Stability against breakup of charges (+2, −1, −1, −1) of masses (5, 1, 1, 1)

Four point charges move in continuous three-dimensional space, with H = Σ pᵢ²/2mᵢ + Σᵢ<ⱼ qᵢqⱼ/rᵢⱼ and ħ = 1. Particles 1 to 4 have charges +2, −1, −1, −1 and masses 5, 1, 1, 1. E is the bottom of the spectrum, at zero total momentum. No exclusion principle is imposed, as if identical particles were bosons or all had different internal states. Labels such as 12 name groups of particles. Is there a bound state, and by how much?

All bounds are rounded outwards (lower ones down, upper ones up), with T and the required −V rounded up. Percentages come from the printed numbers and, except the first trial function's, are rounded down.

By the HVZ theorem the continuum starts at the lowest breakup into two fragments. A trial energy proves binding only against lower bounds on those. A fragment with no attraction counts as 0, and a pair with attraction −g/r and ν = 1/mᵢ + 1/mⱼ has −g²/(2ν). Triples are bounded below by a verified local energy (Barta) or by their pairs. Upper bounds come from Gaussians or from their own breakups. Rounded outwards:
12, 13, 14: g = 2, ν = 1.2, energy [−1.66667, −1.66666]
123, 124, 134: [−2.41276, −2.40826], at least 44% below its pair 12

The breakups, up to symmetry, are:
fragments | their charges | energy
123 + 4 | 0, −1 | [−2.41276, −2.40826]
12 + 34 | +1, −2 | [−1.66667, −1.66666]
234 + 1 | −3, +2 | 0
The lowest is 123 + 4.

A first trial function is exp(−Σ aᵢⱼrᵢⱼ²), with a₁₂ = a₁₃ = a₁₄ = 0.33 and the rest zero. Its kinetic energy is (3/2)Σaν ≈ (3/2)(3 × 0.33 × 1.2) ≈ 1.782. Each ⟨1/r⟩ is √(8/(πΩ)), where Ω is the pair's resistance in a network of conductances aᵢⱼ: Ω₁₂ = Ω₁₃ = Ω₁₄ = 3.030, Ω₂₃ = Ω₂₄ = Ω₃₄ = 6.061. The potential energy is −6 × 0.9167 + 3 × 0.6482 ≈ −3.556. The total, about −1.774, is 26% short of −2.41276.

Sums of such Gaussians, symmetrized and with every aᵢⱼ locally optimized as a random search adds terms, under a growing cap on their widths, give in ball arithmetic the upper bounds U. Margins are relative, and rounded down.
Gaussians | U | margin below −2.41276 | below −2.40826 (no proof) | seconds
1 | −2.230 | −7.58% | −7.41% | 0.02
3 | −2.474 | 2.53% | 2.72% | 0.08
8 | −2.509 | 3.98% | 4.18% | 0.3
20 | −2.51701 | 4.32% | 4.51% | 1.2
60 | −2.51824 | 4.37% | 4.56% | 3.6
200 | −2.51829 | 4.37% | 4.56% | 21

U first passes −2.41276 with three Gaussians. The system is bound, by at least 0.105. A separate splitting of H into triples gives E ≥ −2.6291, so the binding energy is at most 0.221.

In the last trial state (⟨1/r⟩ is rounded so as to raise the energy, and ⟨r⟩ is uncertified):
pairs | qᵢqⱼ | ⟨1/r⟩ | ⟨r⟩ | ⟨r⟩ of the pair alone
12, 13, 14 | −2 | 1.1350 | 1.57 | 0.900
23, 24, 34 | +1 | 0.59128 | 2.42 | –
Its potential energy is thus V ≤ −5.0361, and its kinetic energy is found to be T ≤ 2.1321/m₁ + 0.69730/m₂ + 0.69730/m₃ + 0.69730/m₄. For other masses the same state, best dilated, gives E ≤ −V²/(4T). That proves binding if it's below each breakup whose fragments don't have opposite charges, since a 1/r tail binds any that do. For a fragment of three or more, lighter particles keep the lower bound, and ones f times as heavy at worst multiply it by f. For example:
change | T | E ≤ | those breakups ≥ | verdict
m₁ × 0.5 | 2.9448 | −2.1531 | −2.4128 (123 + 4) | undecided
m₁ × 0.9 | 2.5657 | −2.4712 | −2.4128 (123 + 4) | bound
m₁ × 1.1 | 2.4796 | −2.5570 | −2.6541 (123 + 4) | undecided
m₁ × 2 | 2.3052 | −2.7505 | −4.8256 (123 + 4) | undecided
m₂ × 0.5 | 3.2157 | −1.9717 | −2.4128 (123 + 4) | undecided
m₂ × 0.9 | 2.5958 | −2.4426 | −2.4128 (123 + 4) | bound
m₂ × 1.1 | 2.4550 | −2.5827 | −2.6541 (123 + 4) | undecided
m₂ × 2 | 2.1697 | −2.9223 | −4.8256 (123 + 4) | undecided
m₂, m₃ and m₄ × 0.5 | 4.6103 | −1.3753 | −2.4128 (123 + 4) | undecided
m₂, m₃ and m₄ × 0.9 | 2.7508 | −2.3049 | −2.4128 (123 + 4) | undecided
m₂, m₃ and m₄ × 1.1 | 2.3282 | −2.7233 | −2.6541 (123 + 4) | bound
m₂, m₃ and m₄ × 2 | 1.4724 | −4.3062 | −4.8256 (123 + 4) | undecided
At the original masses it's enough that −V ≥ 4.9301 > √(4 × 2.5184 × 2.41276). The repulsions add up to at most 1.774 and can only raise thresholds, so they could all be 5.9% stronger.

Suppose that only one level of the trial state's symmetry lay below ρ = −2.41276, which isn't proved. With the state's variance of 0.0437 and ρ − U ≥ 0.105, Temple's inequality would give E ≥ −2.51829327 − 0.0437/0.105 ≥ −2.935, no better than −2.6291. A further calculation, which weights the residual by the inverse kinetic energy (Lehmann and Goerisch), would give −2.5183270. Without the hypothesis, this shows only that some level lies between that value and ρ.